Frustrating spins 1/2 on a triangulated polyhedron with 8 vertices

All 8 sites have spin s = 1/2. H = Σ J Sᵢ·Sⱼ over 18 bonds:
J = 1 on 1–2, 1–3, 1–7, 2–4, 3–4, 4–5, 4–8, 5–6, 6–7, 6–8
J = x on 2–3, 2–5, 2–7, 3–7, 3–8, 5–7, 5–8, 7–8
As x rises from 0, bound the first point x* at which the ground state's total spin changes.

Bounds are rounded outwards (lower ones down, upper ones up), and the intercepts and slopes of the states' lines are rounded up. Percentages come from the printed bounds.

Write H = A + xB. For x ≤ 0, Lieb–Mattis applies to the sublattices {1,4,6} and {2,3,5,7,8}, of spins 3×1/2 = 3/2 and 5×1/2 = 5/2, so S = 1. Let E be the lowest energy with S = 1, and F that of the other 4 sectors. Certified diagonalization (<0.1 s) gives, at x = 0:
S | multiplets | energy ≥ | slope ⟨B⟩ ≤
0 | 14 | −3.001 | −0.611
1 | 28 | −3.874 | 1.798
2 | 20 | −2.427 | 1.814
3 | 7 | −0.281 | 1.971
4 | 1 | 2.499 | 2.001

Split B into solvable pieces, with S(…) summing spins:
  0.5 S(2,8)·S(3,5) ≥ −0.5×1×(1 + 1) = −1
  0.25 S(2,3,7)² ≥ 0.25×(1/2)×(3/2) = 0.1875; likewise S(5,7,8)²
  0.25 S(2,5,7)² ≥ 0.25×(1/2)×(3/2) = 0.1875; likewise S(3,7,8)²
Pairs in several pieces get their full J: 2×0.5 = 1 on 2–3, 2–5, 2–7 (and pairs equivalent by symmetry). Subtract the squares' s(s+1) terms, 3×0.75 = 2.25. So B ≥ −1 + 2×0.1875 + 2×0.1875 − 2.25 = −2.5. By Weyl, F ≥ −3.001 − 2.5x while E's state at x = 0 gives E ≤ −3.873 + 1.798x, so x* ≥ 0.872/4.298 ≥ 0.202.

E and F are concave, so they lie above their chords and below their states' lines ⟨A⟩ + x⟨B⟩. The spin holds while one of E's lines is under F's chords, and has changed once one of F's lines is under E's chords. A coarse scan first finds the spin changed at x = 0.5, so start there.
x = 0.5: E ≥ −3.016 with line −3.81 + 1.591x, and F ≥ −3.316 (S = 0) with line −2.986 − 0.657x.
  −3.81 + 1.591x minus F's chord is −0.809 at 0 and 0.3015 at 0.5, so x* ≥ 0.5×0.809/1.1105 ≥ 0.3642.
  −2.986 − 0.657x minus E's chord is 0.888 at 0 and −0.2985 at 0.5, so x* ≤ 0.5×0.888/1.1865 ≤ 0.3743.
x = 0.37: E ≥ −3.2283 with line −3.8482 + 1.6758x, and F ≥ −3.2313 (S = 0) with line −2.9938 − 0.6416x.
  −3.8482 + 1.6758x minus F's chord is −0.8472 at 0 and 0.003146 at 0.37, so x* ≥ 0.37×0.8472/0.850346 ≥ 0.3686.
  −2.9938 − 0.6416x minus E's chord is 0.8802 at 0 and −0.002892 at 0.37, so x* ≤ 0.37×0.8802/0.883092 ≤ 0.3688.

So 0.3686 ≤ x* ≤ 0.3688. The width is 0.054% of the lower end, and Weyl's bound reached 55% of that end. To first order in x, S = 0 would cross at (−3.001 + 3.874)/(1.798 + 0.611) ≈ 0.362. Classical spins start to cant near 0.333. Further diagonalization finds a ground state with S = 0 at x = 0.37, 0.5, 1, 1.5, 2 and 3; S = 1 at x = 5 and 10.